11 repelling beads joined by 10 springs into a star with arms of 1, 1, 1, 1, 2 and 4 springs

Classical beads a to k move in three dimensions. Each of the springs ab, bc, cd, ce, cf, cg, ch, hi, ij, jk has the energy r²/2, and each of the 55 pairs of beads adds 1/r, r being their distance. Springs can cross. Enclose the lowest energy E₀.

Bounds are rounded outwards (lower ones down, upper ones up), the best c down, and energies in other dimensions up. Unless stated otherwise, gaps come from the printed bounds.

For any w > 0, 1/r ≥ m(w) − wr²/2 with m = (3/2)w^(1/3), and equality at w = 1/r³. Giving each pair a weight w leaves Σ m(w) plus a quadratic form in the positions, with the matrix Ω = L − L(w), where L is the springs' graph Laplacian and L(w) that of the weights. So Ω ⪰ 0 proves E₀ ≥ Σ m(w).

Equal weights. The degrees are 1, 2, 6, 1, 1, 1, 1, 2, 2, 2, 1, and det(λ − L) = λ(λ − 1)⁴(λ⁶ − 16λ⁵ + 91λ⁴ − 232λ³ + 262λ² − 104λ + 11). Its lowest nonzero root, 0.1649, must cover the eigenvalue 11w of L(w), so w = 0.01499 (rounded down) and E₀ ≥ 20.34.

Paths. There are 10, 19, 12, 7, 6, 1 pairs at graph distances D = 1, 2, 3, 4, 5, 6. Try w = c/D³. By Cauchy–Schwarz a pair's r² is at most D times the sum of r² along a shortest path, so it loads each spring there by c/D², shared equally among such paths. The loads, divided by c, are
ch: 1 + 6/4 + 7/9 + 7/16 + 6/25 + 1/36 = 3.9831
bc: 1 + 6/4 + 6/9 + 2/16 + 2/25 + 1/36 = 3.3994
hi: 1 + 2/4 + 7/9 + 7/16 + 6/25 + 1/36 = 2.9831
cd ce cf cg: 1 + 5/4 + 2/9 + 1/16 + 1/25 = 2.5747
ij: 1 + 2/4 + 2/9 + 6/16 + 6/25 + 1/36 = 2.365
ab: 1 + 1/4 + 5/9 + 1/16 + 1/25 + 1/36 = 1.9358
jk: 1 + 1/4 + 1/9 + 1/16 + 5/25 + 1/36 = 1.6514
Loads up to 1 keep Ω ⪰ 0, so c ≈ 0.2511. The unrounded c gives m ≈ 0.9463, 0.4731, 0.3154, 0.2366, 0.1893, 0.1577 and E₀ ≥ 25.18. Testing Ω directly allows c = 0.3608, for 28.42.

Free weights. E is convex in the Gram matrix of the beads, so its minimum in 10 dimensions is easy to find, and its unrounded distances give the best w, here rounded down.
pairs | D | r | w | m | r in 3D
ab | 1 | 1.222 | 0.547 | 1.2267 | 1.23
bc | 1 | 1.676 | 0.212 | 0.8944 | 1.72
cd ce cf cg | 1 | 1.386 | 0.375 | 1.0817 | 1.37
ch | 1 | 1.818 | 0.166 | 0.8244 | 1.85
hi | 1 | 1.483 | 0.306 | 1.0108 | 1.49
ij | 1 | 1.331 | 0.424 | 1.1269 | 1.33
jk | 1 | 1.150 | 0.657 | 1.3040 | 1.15
ac | 2 | 2.897 | 0.0411 | 0.5177 | 2.95
bd be bf bg | 2 | 2.325 | 0.0796 | 0.6453 | 2.16
bh | 2 | 3.046 | 0.0353 | 0.4921 | 3.57
ci | 2 | 3.301 | 0.0278 | 0.4544 | 3.34
de df dg ef eg fg | 2 | 2.109 | 0.106 | 0.7099 | 1.94–2.74
dh eh fh gh | 2 | 2.506 | 0.0635 | 0.5984 | 2.34
hj | 2 | 2.814 | 0.0448 | 0.5327 | 2.82
ik | 2 | 2.481 | 0.0655 | 0.6047 | 2.48
ad ae af ag | 3 | 3.381 | 0.0258 | 0.4432 | 3.21
ah | 3 | 4.164 | 0.0138 | 0.3598 | 4.80
bi | 3 | 4.423 | 0.0115 | 0.3386 | 5.06
cj | 3 | 4.631 | 0.01 | 0.3232 | 4.67
di ei fi gi | 3 | 3.834 | 0.0177 | 0.3909 | 3.65
hk | 3 | 3.964 | 0.016 | 0.3780 | 3.97
ai | 4 | 5.450 | 0.00617 | 0.2751 | 6.29
bj | 4 | 5.705 | 0.00538 | 0.2628 | 6.39
ck | 4 | 5.781 | 0.00517 | 0.2594 | 5.82
dj ej fj gj | 4 | 5.098 | 0.00754 | 0.2941 | 4.91
aj | 5 | 6.677 | 0.00335 | 0.2244 | 7.62
bk | 5 | 6.829 | 0.00313 | 0.2194 | 7.54
dk ek fk gk | 5 | 6.213 | 0.00417 | 0.2414 | 6.03
ak | 6 | 7.766 | 0.00213 | 0.1930 | 8.77
Ω has the diagonal 0.283, 0.867, 4.038, 0.109, 0.109, 0.109, 0.109, 1.164, 1.088, 0.825, 0.234, and exact elimination finds only the positive pivots 0.283, 0.143, 0.379, 0.003, 0.003, 0.003, 0.003, 0.247, 0.161, 0.01. So E₀ ≥ 30.86. Weights of 14 digits (<0.01 s) give 30.88, and with the best of 150 descents in 3D,
30.88 ≤ E₀ ≤ 31.10.

Relative to the upper bound, the gap is 35% with equal weights, 19% with paths, 8.6% with the best c and 0.71% with free weights. The relaxed optimum spans 5 dimensions (numerically), with Σx² = 60.8, 7.19, 2.22, 2.22, 2.22 along its principal axes. The trial has Σx² = 71.3, 3.76, 3.76. Of the gap, from unrounded values, 0.4% is the quadratic form Ω, and the tangents lose 99.6%, led by the rows of de (60.5%), bh (6.3%) and bd (6.2%). The best energies found in 1D (35.86) and in 2D (31.86) obey the same bound.